A donor in a flat parabolic wire and a perpendicular magnetic field

The confinement has ω_x = 1, and B = 0.5 lies along z. In effective atomic units and without spin, H = ½(p + A)² + ½x² − 1/r, with A = (0, ½x). Enclose E, the lowest level with odd parity under (x, y) → (−x, −y), in the 2D continuum.

Bounds, including intermediate ones, are rounded outwards (lower ones down, upper ones up). Gaps and percentages come from the printed numbers.

Expanded, H = H₀ − 1/r with H₀ = ½p² + 0.625x² + ½x p_y. Its normal modes have Ω⁴ − 1.25Ω² = 0, or Ω = 0 and 1.118. So its spectrum in the sector starts at E₀ ≈ 0.5590.

By the diamagnetic inequality, 0.49(p + A)² − 1/r ≥ −2/0.98. The rest of H is at least 0.0708, so E ≥ −1.9701. Giving 0.335p² to the attraction puts its level n = 3/2 at −(2/9)/0.67. Then H₀ − 0.335p² has Ω⁴ − 0.4125Ω² = 0, or Ω = 0 and 0.6423, so it's at least 0.3211. Together, E ≥ −0.0106. From above, the trial function r e^(−λr) with n, m = 3/2, −1 has ⟨H⟩ = 0.5λ² − (2/3)λ − 0.25 + 1.5625/λ², and λ = 1.5 gives E ≤ 0.5695.

To prove E ≥ ε, show that H − ε has no negative eigenvalue. For a share t of the kinetic energy, write H − ε = [t(p² + λ²)/2 − 1/r] + W. The bracket is diagonal in the Sturmians, which are Coulomb functions with the common exponent λ and ⟨1/r⟩ = 1. Its entries are tλn − 1, with n = radial nodes + |m| + ½, so only the first few are negative. If W ≥ 0, then W ≥ WP(PWP)⁻¹PW for any projector P (Aronszajn), and with P on a few Sturmians that leaves a finite matrix.

Now P takes all Sturmians with n ≤ N. The upper bound is Rayleigh–Ritz's in the same shells, with its own λ, and both are checked in interval arithmetic.
N | functions | λ | t | lower | upper | gap/binding | seconds, given λ
3/2 | 2 | 1.7 | 0.31 | 0.01 | 0.38 | 0.90 | 0.01
5/2 | 4 | 1.2 | 0.47 | 0.068 | 0.30 | 0.56 | 0.01
7/2 | 8 | 1 | 0.56 | 0.090 | 0.194 | 0.25 | 0.01
11/2 | 18 | 2 | 0.19 | 0.123 | 0.159 | 0.087 | 0.01
15/2 | 32 | 2 | 0.18 | 0.134 | 0.1496 | 0.038 | 0.01
21/2 | 60 | 2 | 0.18 | 0.1437 | 0.14731 | 0.0087 | 0.02
29/2 | 112 | 2.5 | 0.12 | 0.14599 | 0.146497 | 0.0012 | 0.03
41/2 | 220 | 2.5 | 0.12 | 0.146386 | 0.1464120 | 6.3e-5 | 0.07
57/2 | 420 | 3 | 0.086 | 0.14640856 | 0.146409061 | 1.2e-6 | 0.3
73/2 | 684 | 3 | 0.086 | 0.146409007 | 0.146409021 | 3.4e-8 | 1
With E₀ ≈ 0.5590169944, the binding energy obeys 0.412607973 ≤ E₀ − E ≤ 0.412607988, and relative gaps use its lower end. The earlier lower bounds fall short of the best upper one by 513% (diamagnetic inequality) and 38% (shared kinetic energy).

Keeping only the lowest angular momenta, at N = 41/2 and the same λ, with t searched afresh:
max abs(m) | its weight in ψ at N = 73/2 (uncertified) | lower | upper
1 | 0.9076 | 0.02 | 0.27
3 | 0.0762 | 0.100 | 0.179
5 | 0.0128 | 0.127 | 0.1560
7 | 0.0026 | 0.1389 | 0.1493
9 | 5.8e-4 | 0.1434 | 0.14730

The best Ritz function's moments (uncertified), with the first trial's in brackets, are ⟨1/r⟩ ≈ 0.691 (1.00), ⟨x²⟩ ≈ 0.486 (1.11), ⟨y²⟩ ≈ 3.93 (1.11) and ⟨L_z⟩ ≈ −0.218 (−1.00).

Other levels, bounded the same way:
sector | level | lower | upper | level − E ≥ | ≤
even m | 1 | −1.90592 | −1.90590 | −2.05233 | −2.05230

Varying B:
B | E₀ | binding at least | at most
0.175 | 0.5076 | 0.36148 | 0.36149
0.35 | 0.5297 | 0.38418 | 0.38419
0.5 | 0.5590 | 0.41260 | 0.41261
0.7 | 0.6103 | 0.45891 | 0.45892